Grand potential of free fermions on the prismatic pentagonal lattice with two types of bond at T = 1

The infinite prismatic pentagonal lattice has sites A, B and C in each cell (r₁,r₂). With a bare letter meaning cell 0, the bonds of type 1 are the translates of A–B, A–B(−1,0) and C–C(1,0); those of type 2 are the translates of A–C(0,−1) and B–C. Spinless fermions hop with the one-particle matrix h, whose elements are −3 on type 1 and −1 on type 2, with site energies 2 measured from the chemical potential. With Boltzmann's constant 1, bound W = 1 − T ln 2 − Ω, where Ω is the grand potential per site.

Bounds are rounded outwards (lower ones down, upper ones up), and the gaps between them come from the printed numbers.

Over h's eigenvalues ε, Ω = ⟨ε⟩/2 − T⟨ln 2cosh(ε/2T)⟩. So W is the mean of g(x) = ln cosh((1/2)√x) over the spectrum of x = h². As a sum of T ln(1 + x/ν²) over Matsubara frequencies ν, g has derivatives of alternating sign. The absolute entries of h map the site weights (2, 2, 3) to (19, 19, 28), at most 19/2 times as much, so x ≤ 361/4.

Summing the squares in a row of hᵏ gives the diagonal of h²ᵏ.
At A and B, h²: 2×3² + 2² + 1² = 23; h⁴: 23² + 2×12² + 2×9² + 4² + 4×3² + 1² = 1032; h⁶: 2×123² + 122² + 2×51² + 50² + 2×27² + 8×9² + 6² + 6×3² = 55040; h⁸: 1032² + 2×774² + 2×543² + 282² + 2×198² + 2×147² + 2×144² + 2×90² + 80² + 2×45² + 4×27² + 3×18² + 4×15² + 8×9² + 2×6² + 2×3² = 3127672.
At C, h²: 2×3² + 2² + 2×1² = 24; h⁴: 24² + 2×12² + 2×9² + 2×4² + 8×3² = 1130; h⁶: 2×129² + 128² + 2×54² + 2×50² + 2×27² + 16×9² + 4×3² = 63288; h⁸: 1130² + 2×822² + 2×594² + 2×282² + 2×216² + 4×147² + 4×144² + 2×81² + 4×45² + 8×27² + 8×18² + 4×6² + 4×3² = 3785506.

For k = 0, 1, …, the moments mₖ = ⟨xᵏ⟩ begin 1, 70/3, 3194/3, 173368/3, 3346950, 600962620/3, 36719717120/3. The means of (361/4 − x)xᵏ begin 803/12, 6247/6, 229781/6, 5605612/3, 610448185/6, 17517159335/3.

A Gauss, Radau or Lobatto rule replaces the spectrum by a few weighted nodes with the same moments up to order K, fixing none, one or both ends of x's range as nodes. The others are the roots of a polynomial that is orthogonal under the weight which vanishes at those ends. The rule integrates a Hermite interpolant of g, whose remainder has one sign, so rules with a node at 0 give lower bounds and the others upper bounds.
K = 1: Lobatto gives (803/1083) g(0) + (280/1083) g(361/4), so W ≥ 1.048.
   Gauss gives g(70/3), so W ≤ 1.731.
K = 2: Radau gives 0.4886 g(0) + 0.5114 g(1597/35), so W ≥ 1.373.
   Radau gives 0.8959 g(15.56) + 0.1041 g(361/4) ≈ 1.1632 + 0.4223, so W ≤ 1.586.
K = 3: Lobatto gives 0.4278 g(0) + 0.52941 g(36.783) + 0.04277 g(361/4) ≈ 0 + 1.2397 + 0.1735, so W ≥ 1.413.
   Gauss, from the roots of 2341x² − 148262x + 967062, gives 0.6716 g(7.383) + 0.3284 g(55.95) ≈ 0.490 + 1.001, so W ≤ 1.491.
K = 4: Radau, from the roots of 25449x² − 1962133x + 26500151, gives 0.2948 g(0) + 0.443954 g(17.4595) + 0.261265 g(59.6411) ≈ 0 + 0.6265 + 0.8279, so W ≥ 1.454.
   Radau, from the roots of x² − 57.5943x + 323.813, gives 0.6333 g(6.315) + 0.353028 g(51.2797) + 0.013639 g(361/4) ≈ 0.40610 + 1.01959 + 0.05533, so W ≤ 1.482.

Gaps are relative to the last row's midpoint, W ≈ 1.47, and some odd K are skipped.
K | W ≥ | W ≤ | gap/W
5 | 1.459 | 1.471 | 0.82%
6 | 1.4640 | 1.4687 | 0.32%
7 | 1.4646 | 1.4666 | 0.14%
8 | 1.46543 | 1.46623 | 0.054%
10 | 1.46571 | 1.46587 | 0.011%
12 | 1.465758 | 1.465788 | 0.0020%
14 | 1.4657680 | 1.4657740 | 0.00041%
16 | 1.4657699 | 1.4657712 | 8.8×10⁻⁵%
These rules and 20 exact moments took 0.2 s. The high-temperature series begins 35/12 − 1597/288 + 21671/1080 − 1896605/21504 ≈ −70.76, with growing terms. Over a range of T, K = 8 gives:
T | W ≥ | W ≤
4 | 0.657973 | 0.657974
2 | 1.073934 | 1.073939
1 | 1.46543 | 1.46623
1/2 | 1.730 | 1.742
1/4 | 1.874 | 1.906

The derivatives of ½√x tanh(√x/2T) and of √x alternate too. At K = 16, the first gives the energy −0.950799 ≤ ⟨H − μN⟩ ≤ −0.950783 per site, hence for the entropy s = (⟨H − μN⟩ − Ω)/T, 0.208118 ≤ s ≤ 0.208136. The second gives −1.064 ≤ Ω ≤ −1.046 at T = 0.